A one-dimensional cluster A₃B₂ with contact forces

The real line holds three bosons A of mass 1 and two bosons B of mass 2. H = Σpᵢ²/2mᵢ + Σgᵢⱼδ(xᵢ − xⱼ) over ten pairs (ħ = 1), where g(AA) = 1, g(AB) = −1 and g(BB) = −4. Is A₃B₂ stable, and where is the bottom E of its spectrum?

Decimal bounds, including those on the margin of stability, are rounded outwards (lower ones down, upper ones up). Percentages come from the printed bounds.

A pair of reduced mass μ has the cusp exp(−κ|x|), with κ = −μg: κ(AA) = −1 × 1/2 = −1/2, κ(AB) = 1 × 2/3 = 2/3 and κ(BB) = 4 × 1 = 4. So AB is bound at −½ × 2/3 × 1 = −1/3 and B₂ is bound at −½ × 4 × 4 = −8.

Hall–Post: the internal kinetic energy is the sum of the pairs' relative ones with weights (mᵢ + mⱼ)/7, and each weight divides that pair's energy. Dropping the AA repulsion leaves E ≥ −6 × (1/3)/(3/7) − 8/(4/7) = −56/3 ≥ −18.6667.

Barta: E is at least the least Hψ/ψ of any positive ψ. The product ψ of the ten cusps cancels every δ, and decays in each gap at the rate a = Σκ of the pairs spanning it. With vᵢ = −∂ᵢ ln ψ/mᵢ, the six orderings up to reflection have
ordering | a | v | Hψ/ψ = −Σ½mv² | probability
AAABB | 1/3, 5/3, 4, 6 | −1/3, −4/3, −7/3, −1, 3 | −1/18 − 8/9 − 49/18 − 1 − 9 = −41/3 | 135/2548
AABAB | 1/3, 5/3, 5, 6 | −1/3, −4/3, −5/3, −1, 3 | −1/18 − 8/9 − 25/9 − 1/2 − 9 = −119/9 | 27/637
AABBA | 1/3, 5/3, 5, 1/3 | −1/3, −4/3, −5/3, 7/3, 1/3 | −1/18 − 8/9 − 25/9 − 49/9 − 1/18 = −83/9 | 486/637
ABAAB | 1/3, 5, 5, 6 | −1/3, −7/3, 0, −1, 3 | −1/18 − 49/9 − 1/2 − 9 = −15 | 9/637
ABABA | 1/3, 5, 5, 1/3 | −1/3, −7/3, 0, 7/3, 1/3 | −1/18 − 49/9 − 49/9 − 1/18 = −11 | 81/637
BAAAB | 6, 5, 5, 6 | −3, 1, 0, −1, 3 | −9 − 1/2 − 1/2 − 9 = −19 | 1/2548
The least value, in BAAAB, proves E ≥ −19. The probabilities go as 1/Πa, halved for ABABA and BAAAB with no separate mirror image, and averaging gives E ≤ −487/49 ≤ −9.9387.

The v need not be a gradient. Squaring ∂ᵢ + mᵢvᵢ proves E ≥ −max Σ½mv² whenever the separation speeds of two neighbours, before and after their exchange, add up to at least −2g: −2 for AA, 2 for AB and 8 for BB. The optimum rounds to this, with v reversed and negated in mirror images.
ordering | v | Σ½mv²
AAABB | 0, −0.77, −1.77, −1.36, 2.64 | 10.6821
AABAB | −0.31, −1.31, −1.73, −0.14, 2.6 | 10.6688
AABBA | −0.63, −1.63, −1.8, 2.2, 1.46 | 10.6727
ABAAB | −0.79, −1.99, 0.43, −0.57, 2.47 | 10.62795
ABABA | −1.13, −2.17, 0, 2.17, 1.13 | 10.6947
BAAAB | −2.2, 1, 0, −1, 2.2 | 10.68
In AABBA, for instance, AA has 2 × (−1) = −2, AB has −0.17 + 2.17 = 2 with ABABA, BB has 2 × 4 = 8 and BA has −0.74 + 2.74 = 2 with AABAB. Hence E ≥ −10.6947.

For an upper bound, let the rate in a gap depend freely on the two groups that it separates: a = 0.85 for A–A₂B₂, 5.7 for B–A₃B, 2.1 for A₂–AB₂, 5.4 for AB–A₂B and 3.7 for B₂–A₃.
ordering | probability, rounded to sum to 1 | v | Σ½mv² | contacts Σga
AAABB | 0.1341 | −0.85, −1.25, −1.6, −1, 2.85 | 11.55 | 0.85 + 2.1 − 3.7 − 22.8 = −23.55
AABAB | 0.0918 | −0.85, −1.25, −1.65, −0.3, 2.85 | 12.03 | 0.85 − 2.1 − 5.4 − 5.7 = −12.35
AABBA | 0.6159 | −0.85, −1.25, −1.65, 2.275, 0.85 | 9.402 | 0.85 − 2.1 − 21.6 − 0.85 = −23.7
ABAAB | 0.0357 | −0.85, −2.275, 0, −0.3, 2.85 | 13.70 | −0.85 − 5.4 + 5.4 − 5.7 = −6.55
ABABA | 0.1198 | −0.85, −2.275, 0, 2.275, 0.85 | 11.07 | −0.85 − 5.4 − 5.4 − 0.85 = −12.5
BAAAB | 0.0027 | −2.85, 0.3, 0, −0.3, 2.85 | 16.34 | −5.7 + 5.4 + 5.4 − 5.7 = −0.6
The unrounded entries give E ≤ −10.3186, and sums of 3, 8 and 24 such functions, with identical particles told apart and then symmetrized, give −10.3662, −10.4080 and −10.4244 (6.8 s).

Against E ≤ −10.4244, relative gaps are 79% for Hall–Post, 82% for Barta and 2.4% for the unrounded v, whose bound is −10.6748 (20 ms). Dropping the AA repulsion lowers that to −12.130. Uncertified, the optimum's multipliers (and the trial state) give probability 0.465 (0.563) to AABBA, 0.260 (0.175) to AAABB and 0.096 (0.115) to ABABA, the trial state's three likeliest orderings, while ⟨δ⟩ is 0.25 (0.37) for AA, 0.95 (0.94) for AB and 4.10 (4.09) for BB.

The same bound on the fragments gives thresholds of at least −10.1767 for A + A₂B₂, at least −9.3509 for A₂ + AB₂, −8 for B₂ + A₃, at least −0.8693 for AB + A₂B and at least −0.6572 for B + A₃B. So A₃B₂ is stable, by at least 0.2477, or about 2.4% of |E|.